Building Bazley's bound for ¹A′, ³A′ and ³A″ in BeHeH⁵⁺ (isosceles triangle with apex angle 120°, R = 0.6 bohr)

Two electrons move in the continuum around fixed nuclei: Be and H are each a distance R from He, at an angle of 120°, where R = 0.6. In atomic units Ĥ = h₁ + h₂ + 1/r₁₂, with h = −∇²/2 − 4/r_Be − 2/r_He − 1/r_H. Energies omit the nuclear repulsion, 2/0.6 + 8/0.6 + 4/1.0392 ≈ 20.516. The point group is Cs, with Be at (0.31, 0, 0), He at (−0.27, −0.14, 0) and H at (−0.69, 0.29, 0). In each of the sectors ¹A′ (totally symmetric), ³A′ and ³A″ (transforming like z), the levels are E₀ ≤ E₁ ≤ …, with each multiplet counted once. Which configurations carry the lower bound on E₀?

Bounds are rounded outwards (lower ones down, upper ones up). Gaps and percentages come from the printed numbers.

The states of h below −1.95 are counted by the eigenvalues above 1 of its Birman–Schwinger kernel. Expanding that in 1518 Sturmians, with a bound on the rest, shows that eigenvalue number 15 is at most 0.933, so there are only 14: 10×a′ + 4×a″. Gaussian orbitals |i⟩ approximate those, and 9×a′ + 4×a″ more, marked °, allow for correlation. Bounds on their residuals prove h ≥ Σ eᵢ|i⟩⟨i| − 1.95(1 − P), where P projects on all 27. These are the main ones used below, with their radius about the centre of charge, their mean inverse distance from each kind of centre (which shows where they sit) and their e:

orbital | √⟨r²⟩ | ⟨1/r_Be⟩ | ⟨1/r_He⟩ | ⟨1/r_H⟩ | e
1a′ | 0.476 | 3.86 | 1.99 | 1.08 | −12.552
2a′ | 0.737 | 1.79 | 2.32 | 1.71 | −7.049
3a′ | 0.966 | 1.28 | 1.29 | 1.14 | −5.066
1a″ | 0.984 | 1.29 | 1.22 | 0.94 | −4.905
4a′ | 1.3 | 1.17 | 0.95 | 0.71 | −4.199
5a′ | 1.5 | 0.93 | 0.95 | 1.08 | −3.092
2a″ | 1.6 | 0.78 | 0.78 | 0.78 | −2.746
4a″ | 2.2 | 0.64 | 0.62 | 0.52 | −2.354
10a′ | 2.7 | 0.58 | 0.51 | 0.43 | −2.096
11a′° | 1.7 | 0.96 | 1.31 | 1.03 | −1.444
5a″° | 1.9 | 1.14 | 0.78 | 0.64 | −1.002
16a′° | 1.5 | 2.25 | 1.58 | 0.94 | 0.029
8a″° | 0.82 | 2.33 | 1.61 | 1.08 | 2.543
19a′° | 0.72 | 4.25 | 2.09 | 1.69 | 4.902

Without repulsion a configuration has its bare energy, the sum of its e. A state with an electron outside P is only known to lie above −12.552 − 1.95 = −14.502, a ceiling on every bound from these orbitals. Bazley's projection restores part of the repulsion: by Cauchy–Schwarz, 1/r₁₂ is at least the operator that is (Q r₁₂ Q)⁻¹ on a set Q of configurations and 0 elsewhere, so that replacement lowers every level. A bound is set either by an eigenvalue of the matrix inside Q or by something left outside. Q starts from the lowest configuration. Each later step adds the lowest one outside if that holds the bound down, and otherwise the one that gains most at that step. The first few give a certificate: with their bare energies D on a diagonal and a rounded matrix M ≥ Q r₁₂ Q, completing squares in D + M⁻¹ − x leaves as many negative ones as there are eigenvalues below x. That is done with the exact M⁻¹ and shown rounded, without terms under 0.0005, and rounding M and x can leave it a little below the table's row for the same configurations. The conclusions use each table's last row, and not these short certificates.

¹A′ has 19·20/2 (a′⊗a′) + 8·9/2 (a″⊗a″) = 226 configurations. From above, 256 correlated Gaussians give −22.7789, which leaves 2.3251 to recover from bare (1a′)².

added to Q | its bare energy | bound set by | E₀ ≥ | recovered
(1a′)² | −12.552 − 12.552 = −25.104 | Q's matrix | −23.281 | 78.4%
1a′ 4a′ | −12.552 − 4.199 = −16.751 | Q's matrix | −23.235 | 80.4%
1a′ 16a′° | −12.552 + 0.029 = −12.523 | Q's matrix | −23.197 | 82.0%
1a′ 10a′ | −12.552 − 2.096 = −14.648 | Q's matrix | −23.159 | 83.7%
1a′ 2a′ | −12.552 − 7.049 = −19.601 | Q's matrix | −23.133 | 84.8%
(2a′)² | −7.049 − 7.049 = −14.098 | Q's matrix | −23.117 | 85.5%
1a′ 19a′° | −12.552 + 4.902 = −7.650 | Q's matrix | −23.106 | 85.9%
all 226 |  | Q's matrix | −22.935 | 93.3%

For the first three, with x = −23.2:

rows of M | rows of M⁻¹, to four decimals | diagonal of D + M⁻¹ − x
0.549  −0.137  −0.090 | 1.9170  0.2504  0.2014 | 0.0130
−0.137  1.238  −0.235 | 0.2504  0.8731  0.1982 | 7.3221
−0.090  −0.235  1.149 | 0.2014  0.1982  0.9266 | 11.6036

The quadratic form is about 11.604(v₃ + 0.017v₁ + 0.017v₂)² + 7.319(v₂ + 0.034v₁)² + 0.0012v₁². Outside Q nothing is below 1a′ 2a′ at −19.601, so E₀ ≥ −23.2, against the table's −23.197.

³A′ has 19·18/2 (a′⊗a′) + 8·7/2 (a″⊗a″) = 199 configurations. From above, 256 correlated Gaussians give −18.3898, which leaves 1.2112 to recover from bare 1a′ 2a′.

added to Q | its bare energy | bound set by | E₀ ≥ | recovered
1a′ 2a′ | −12.552 − 7.049 = −19.601 | Q's matrix | −18.534 | 88.1%
1a′ 5a′ | −12.552 − 3.092 = −15.644 | Q's matrix | −18.518 | 89.4%
2a′ 4a′ | −7.049 − 4.199 = −11.248 | Q's matrix | −18.504 | 90.6%
1a′ 11a′° | −12.552 − 1.444 = −13.996 | Q's matrix | −18.494 | 91.4%
2a′ 16a′° | −7.049 + 0.029 = −7.020 | Q's matrix | −18.485 | 92.1%
1a′ 19a′° | −12.552 + 4.902 = −7.650 | Q's matrix | −18.477 | 92.8%
2a′ 10a′ | −7.049 − 2.096 = −9.145 | Q's matrix | −18.470 | 93.4%
all 199 |  | Q's matrix | −18.409 | 98.4%

For the first three, with x = −18.505:

rows of M | rows of M⁻¹, to four decimals | diagonal of D + M⁻¹ − x
0.938  −0.165  −0.146 | 1.1016  0.1119  0.1018 | 0.0056
−0.165  1.573  0.057 | 0.1119  0.6480  −0.0136 | 3.5090
−0.146  0.057  1.517 | 0.1018  −0.0136  0.6695 | 7.9265

The quadratic form is about 7.927(v₃ + 0.013v₁ − 0.002v₂)² + 3.509(v₂ + 0.032v₁)² + 0.0007v₁². Outside Q nothing is below 1a′ 3a′ at −17.618, so E₀ ≥ −18.505, against the table's −18.504.

³A″ has 19·8 (a′⊗a″) = 152 configurations. From above, 256 correlated Gaussians give −16.3658, which leaves 1.0912 to recover from bare 1a′ 1a″.

added to Q | its bare energy | bound set by | E₀ ≥ | recovered
1a′ 1a″ | −12.552 − 4.905 = −17.457 | Q's matrix | −16.499 | 87.8%
1a′ 4a″ | −12.552 − 2.354 = −14.906 | Q's matrix | −16.476 | 89.9%
1a′ 5a″° | −12.552 − 1.002 = −13.554 | Q's matrix | −16.459 | 91.5%
1a′ 8a″° | −12.552 + 2.543 = −10.009 | Q's matrix | −16.449 | 92.4%
1a″ 4a′ | −4.905 − 4.199 = −9.104 | Q's matrix | −16.439 | 93.3%
1a′ 2a″ | −12.552 − 2.746 = −15.298 | Q's matrix | −16.434 | 93.8%
1a″ 16a′° | −4.905 + 0.029 = −4.876 | Q's matrix | −16.430 | 94.1%
all 152 |  | Q's matrix | −16.382 | 98.5%

For the first three, with x = −16.461:

rows of M | rows of M⁻¹, to four decimals | diagonal of D + M⁻¹ − x
1.044  −0.258  −0.131 | 1.0128  0.1561  0.1306 | 0.0168
−0.258  2.105  −0.516 | 0.1561  0.5390  0.1828 | 2.0940
−0.131  −0.516  1.633 | 0.1306  0.1828  0.6806 | 3.5876

The quadratic form is about 3.588(v₃ + 0.036v₁ + 0.051v₂)² + 2.085(v₂ + 0.072v₁)² + 0.0014v₁². Outside Q nothing is below 1a′ 2a″ at −15.298, so E₀ ≥ −16.461, against the table's −16.459.

Taking out of the full Q every configuration with an orbital of one symmetry lowers the bounds by:

orbitals | ¹A′ | ³A′ | ³A″
a′ | 2.169 (to bare (1a′)²) | 1.192 (to bare 1a′ 2a′) | 1.075 (to bare 1a′ 1a″)
a″ | 0.036 | 0.006 | 1.075 (to bare 1a′ 1a″)

The full bounds took 24 s. In the vector that attains each (uncertified), the slack comes from the projected repulsion and from replacing h by e. Those two parts reach from the unrounded bound up to that vector's own true energy, and so need not add up to the gap to the Gaussians' upper bound. That gap is also given relative to the ionization energy (the ion's ground energy, from a separate trial function, less this level's upper bound: −12.549 + 22.778 = 10.229 for ¹A′, −12.549 + 18.389 = 5.840 for ³A′, −12.549 + 16.365 = 3.816 for ³A″).

sector | leading weights | true − projected repulsion | ⟨h₁ + h₂⟩ − bare | gap
¹A′ | (1a′)² 0.990, 1a′ 2a′ 0.0043, 1a′ 4a′ 0.0023 | 2.2441 − 2.0857 = 0.1584 | 0.0112 | 0.1561 (1.5%)
³A′ | 1a′ 2a′ 0.994, 1a′ 5a′ 0.0020, 1a′ 4a′ 0.00075 | 1.1783 − 1.1642 = 0.0141 | 0.0076 | 0.0192 (0.33%)
³A″ | 1a′ 1a″ 0.987, 1a′ 4a″ 0.0081, 1a′ 2a″ 0.0017 | 1.0464 − 1.0333 = 0.0131 | 0.0062 | 0.0162 (0.42%)